He⁺, 4 bohr off the centre of a cavity of radius 20, m = 2: a two-sided bound from Temple's inequality, and the terms that raise the lower bound

An electron moves at distance a from a nucleus A of charge 2, fixed on the z axis at z = −2. Its distance from the point B on that axis at z = 2 is b, and a hard wall confines it to b ≤ 20. E is the lowest level with angular momentum 2 about the z axis. In atomic units
  H = −∇²/2 + V, with V = −2/a.
The task is to bound E from both sides, without a basis set. Proved bounds are rounded outwards at each step, starting from unrounded values. The window and the final percentages come from the printed energies, and a number after “at most” is rounded up.

The configurations are |a − b| ≤ 4 ≤ a + b with b ≤ 20. Let c = (a² + b² − 16)/(2ab), the cosine of the angle between the directions to A and B. The lowest state is unique and has no nodes beyond those that its symmetry forces, so it is χ times a function of a and b, where χ = (x + iy)². As ∇²χ = 0, ∇²(χf) = χΔf, where Δf = ∇²f + 2∇χ·∇f/χ. Then
  |∇a|² = 1, |∇b|² = 1, ∇a·∇b = c, Δa = 6/a, Δb = 6/b.

Let E₁ be the next level among states of this form, or the start of their continuum if there is none. On these states (H − E)(H − E₁) ≥ 0, as no level lies between. For a trial state with mean ⟨H⟩ < E₁ and variance σ² = ⟨H²⟩ − ⟨H⟩², that gives
  ⟨H⟩ − σ²/(E₁ − ⟨H⟩) ≤ E ≤ ⟨H⟩ (Temple's inequality).
E₁ may be replaced by a proved lower bound that is still above ⟨H⟩, but not by a variational estimate, which is too high. So first bound E₁ from below.

Share the kinetic energy between K = −κ∇²/2 − 2/a and L = −η²∇²/2, with κ + η² = 1.
Take K first, without the wall. This is hydrogen-like, with levels −2/(κn²), and among all states with this angular momentum about the axis there is one with n = 3 below those with n = 4. So its two lowest levels are at least K₀ = −2/(9κ) and K₁ = −1/(8κ).
Now take L. The kinetic energy's levels are η²j²/800, where for the two lowest of this symmetry j is the first zero of the Bessel function of order 5/2 (j² > 33.21) or 7/2 (j² > 48.83). So its two lowest levels are at least L₀ = 0.04151η² and L₁ = 0.06103η².
By Weyl's inequality, E₁ is at least K₁ + L₀ and at least K₀ + L₁. Scan η from 0 to 0.95 in steps of 0.05. Some of the results, including the best, are:
  η | K₁ + L₀ | K₀ + L₁
  0 | −0.1250 | −0.2223
  0.3 | −0.1337 | −0.2388
  0.6 | −0.1804 | −0.3253
  0.9 | −0.6243 | −1.1202
The best is η = 0, which proves E₁ ≥ −0.1250.

So use E₁ ≥ −0.125. Now take ψ = χwP exp(−S), where w = 400 − b² vanishes on the wall. For any function g,
  H(χg exp(−S)) = χ(Wg + ∇S·∇g − Δg/2) exp(−S), with W = V + ΔS/2 − |∇S|²/2.
The variance is the mean square of Hψ/ψ − ⟨H⟩, the deviation of the local energy. Each round shows how much of it lies in a few regions, but chooses its term by scanning a fixed list of 11 terms for P and 2 for S. A constant in a denominator is tried at two values, and the better is used. Terms are ranked by the lower bound that they give. The best term, one of the next four, the one with the lowest ⟨H⟩ and a few drawn at random are shortlisted and optimized more thoroughly, and the best of them is kept. A large variational calculation, which is no part of the proof, is done first to set the regions and the constants, to measure gains and to judge when to stop.
The tables below are only computed. Those of the shortlists use unrounded values, and leave out near-ties with the best. For each state that is kept, P is optimized again after S is rounded, and ⟨H⟩ and σ² are enclosed by quadrature with rigorous error bounds.

Start with S = 0.656a and P = 1.
Then ⟨H⟩ ≈ −0.2216943 and σ² ≤ 5.99×10⁻⁵. Temple's correction is at most 5.99×10⁻⁵/0.0966 ≤ 6.21×10⁻⁴, which proves −0.222316 ≤ E ≤ −0.221694.

Round 1. The variance in a few regions, which may overlap, is:
  region | probability | share of σ² | mean deviation there
  a < 2.8 | 9% | 6% | 0.0025
  a > 8.2 | 6% | 34% | −0.014
  b > 9.6 | 5% | 41% | −0.020
With all the parameters optimized again for each shortlisted term:
  term | its coefficient | ⟨H⟩ | σ² | lower bound
  b²/(10 + a) in P | 0.027 | −0.22198961 | 2.33×10⁻⁵ | −0.2222299
  b² in S | −0.0023 | −0.22216082 | 5.94×10⁻⁶ | −0.2222219
  1/(10 + a) in P | 39 | −0.22190131 | 3.69×10⁻⁵ | −0.2222826
Keep b² in S. Rounded, S = 0.6665a − 0.0023b² and P = 1.
Then ⟨H⟩ ≈ −0.22216012 and σ² ≤ 6.01×10⁻⁶. Temple's correction is at most 6.01×10⁻⁶/0.0971 ≤ 6.19×10⁻⁵, which proves −0.2222221 ≤ E ≤ −0.2221601.

Round 2. The variance in a few regions, which may overlap, is:
  region | probability | share of σ² | mean deviation there
  a < 2.8 | 9% | 3% | 0.0014
  a > 8.2 | 7% | 74% | −0.0050
  b > 9.6 | 7% | 81% | −0.0063
With all the parameters optimized again for each shortlisted term:
  term | its coefficient | ⟨H⟩ | σ² | lower bound
  ab⁴ in P | 0.00000025 | −0.222209354 | 1.14×10⁻⁶ | −0.22222112
  a² in S | no gain (meaning under about 1% of what is left to gain)
  a³b² in P | 0.00000024 | −0.222199185 | 2.16×10⁻⁶ | −0.22222140
Keep ab⁴ in P. Rounded, S = 0.6664a − 0.0025b² and P = 1 + 0.0000003ab⁴.
Then ⟨H⟩ ≈ −0.222214377 and σ² ≤ 6.60×10⁻⁷. Temple's correction is at most 6.60×10⁻⁷/0.0972 ≤ 6.80×10⁻⁶, which proves −0.22222118 ≤ E ≤ −0.22221437.

Round 3. The variance in a few regions, which may overlap, is:
  region | probability | share of σ² | mean deviation there
  a < 2.8 | 9% | 1% | 0.00024
  a > 8.2 | 8% | 78% | −0.0008
  b > 9.6 | 8% | 85% | −0.0013
With all the parameters optimized again for each shortlisted term:
  term | its coefficient | ⟨H⟩ | σ² | lower bound
  b⁴ in P | no gain
  a² in P | no gain
  b² in P | −0.0015 | −0.222214362 | 6.04×10⁻⁷ | −0.22222057
  b²/(3 + a) in P | 0.00047 | −0.222207049 | 1.37×10⁻⁶ | −0.22222110
  a³ in P | −0.000026 | −0.222207604 | 1.30×10⁻⁶ | −0.22222099
Keep b² in P. Rounded, S = 0.6665a − 0.004b² and P = 1 + 0.0000003ab⁴ − 0.0014b².
Then ⟨H⟩ ≈ −0.222216011 and σ² ≤ 4.46×10⁻⁷. Temple's correction is at most 4.46×10⁻⁷/0.0972 ≤ 4.59×10⁻⁶, which proves −0.22222061 ≤ E ≤ −0.22221601.

Round 4. The variance in a few regions, which may overlap, is:
  region | probability | share of σ² | mean deviation there
  a < 2.8 | 9% | 1% | 0.00013
  a > 8.2 | 8% | 63% | −0.0007
  b > 9.6 | 8% | 78% | −0.0013
With all the parameters optimized again for each shortlisted term:
  term | its coefficient | ⟨H⟩ | σ² | lower bound
  a in P | no gain
  a² in S | −0.00028 | −0.222214782 | 5.50×10⁻⁷ | −0.22222044
  b²/(10 + a) in P | −0.0042 | −0.222216982 | 3.41×10⁻⁷ | −0.22222049
  b⁴ in P | 0.0000095 | −0.222216502 | 3.04×10⁻⁷ | −0.22221963
Keep b⁴ in P, although b²/(10 + a) in P gives a lower ⟨H⟩. Rounded, S = 0.6668a − 0.0065b² and P = 1 − 0.00000013ab⁴ − 0.00396b² + 0.0000095b⁴.
Then ⟨H⟩ ≈ −0.222216263 and σ² ≤ 3.28×10⁻⁷. Temple's correction is at most 3.28×10⁻⁷/0.0972 ≤ 3.38×10⁻⁶, which proves −0.22221965 ≤ E ≤ −0.22221626.
In one more round, the best term closes less than a fifth of the gap from the last table's best bound to the large calculation's E, so stop here.

The window is 3.4×10⁻⁶ wide. The large variational calculation gives E ≈ −0.22221886 and E₁ ≤ −0.1236 (computed). So 23% of the window lies below E, and a better bound on E₁ could cut Temple's correction by at most 2%.